Temple's bound with a proved gap for an 11-site piece of the triangular lattice in the Hubbard model

The sites, with one orbital each, lie on a triangular grid:

 1   2           3   4
   5   6   7   8   9
        10  11

The 17 nearest-neighbour bonds are 1–2, 3–4, 5–6–7–8–9, 10–11, 1–5, 2–5, 2–6, 3–8, 3–9, 4–9, 6–10, 7–10, 7–11 and 8–11. The Hamiltonian is H = −t Σ hᵢⱼ + U Σ nᵢ↑nᵢ↓, where hᵢⱼ = Σσ (c†ᵢσ cⱼσ + h.c.) hops along a bond. Here t = 1 and U = 6, so energies are in units of t.

With four electrons and total spin 0, this finite lattice model has 1,210 multiplets, with energies E₀ ≤ E₁ ≤ …. We bound E₀ from both sides, using only products of the Hamiltonian with vectors.

Bounds are rounded outwards: lower ones (including Temple's ρ) down, and upper ones (the mean energies) up. Differences and percentages come from the printed numbers.

Temple's inequality says that a state with mean energy m and variance σ² gives E₀ ≥ m − σ²/(ρ − m), provided that m < ρ ≤ E₁. It follows from ⟨(H − E₀)(H − ρ)⟩ ≥ 0. A Ritz value for E₁ is an upper bound, so it can't serve as ρ. But the repulsion is positive, so no level Eⱼ falls as U grows, and at U = 0 all are known. The one-electron levels are −3.303, −2.618, −2, −0.382, 0.303, 1 (four times) and 2 (twice). Listing their occupations from the lowest up, the free singlets begin:

level | occupations | energy
E₀ | 22 | −11.842
E₁ | 211 | −11.224
E₂ | 202 | −10.606
E₃ | 121 | −10.539
E₄ | 112 | −9.921
E₅ | 2101 | −9.606

The free E₁ gives ρ = −11.224, but at U = 6 the best trial state has m = −10.5430598, which is above it. So start from E₄ ≥ −9.921 and raise U in steps, with the start and the steps planned from the numerical low spectrum up to the final U. Eⱼ ≥ x means that at most j levels lie below x, so finding i of them in a window under x leaves at most j − i below the window, there and at all larger U. Residuals verify each value to 10⁻⁴ (0.01 s in all, without the planning).

U | known | eigenvalues found below that | conclusion
1.5 | E₄ ≥ −9.921 | −9.9303 | E₃ ≥ −9.931
2.5 | E₃ ≥ −9.931 | −9.9450 | E₂ ≥ −9.946
4.6 | E₂ ≥ −9.946 | −9.9527 | E₁ ≥ −9.953

So ρ = −9.953 is valid at U = 6, whereas such a chain from E₂ or E₃ is estimated to end near −10.61 or −10.57. The trial states are Lanczos vectors grown from the free ground singlet, which has Σ⟨nᵢ↑nᵢ↓⟩ = 2×0.01108 + 4×0.03973 + 2×0.06496 + 0.04144 + 2×0.01945 = 0.39134, and so m ≈ −11.842 + 6×0.39134. The tridiagonal matrix begins with −9.49, 1.32, 7.54, 0.44, 0.91 on its diagonal and 3.28, 3.75, 8.80, 4.56 beside it. Lehmann's bound is Temple's for the vector of the same Krylov space that makes it highest. Widths are shares of the 1.05 that m gains in all.

Lanczos steps | m ≥ E₀ | σ² | ρ − m | Temple | width | Lehmann | width
0 | −9.493 | 10.7 | −0.460 | no bound | – | no bound | –
1 | −10.409 | 1.02 | 0.456 | −12.65 | 213% | −12.50 | 199%
2 | −10.469 | 0.273 | 0.516 | −11.00 | 51% | −10.88 | 39%
3 | −10.511 | 0.136 | 0.558 | −10.76 | 24% | −10.66 | 14%
4 | −10.528 | 0.0642 | 0.575 | −10.64 | 11% | −10.588 | 5.7%
6 | −10.539 | 0.0150 | 0.586 | −10.565 | 2.5% | −10.552 | 1.2%
8 | −10.5422617 | 0.003912 | 0.5892617 | −10.5490 | 0.64% | −10.5453 | 0.29%
10 | −10.54290 | 0.000724 | 0.58990 | −10.5442 | 0.12% | −10.54350 | 0.057%
12 | −10.54302 | 0.000208 | 0.59002 | −10.54338 | 0.034% | −10.54317 | 0.014%
15 | −10.5430598 | 0.0000079 | 0.5900598 | −10.543074 | 0.0014% | −10.543069 | 0.00088%

Taking E₀ ≈ −10.5430598, after three steps the upper bound is off by 0.032 and Temple's by 0.22. The inequality allows the admixed states to sit at ρ, 0.590 above E₀, while their typical excitation energy σ²/(m − E₀) is 0.136/0.032 ≈ 4.3. The numerical E₁ ≈ −9.756 in place of ρ would narrow Temple's last bracket by a factor of 1.33. Temple's last bound is −10.543074, and Lehmann's best gives −10.543069 ≤ E₀ ≤ −10.5430598. This singlet is nondegenerate, with the next at least 0.5900598 higher.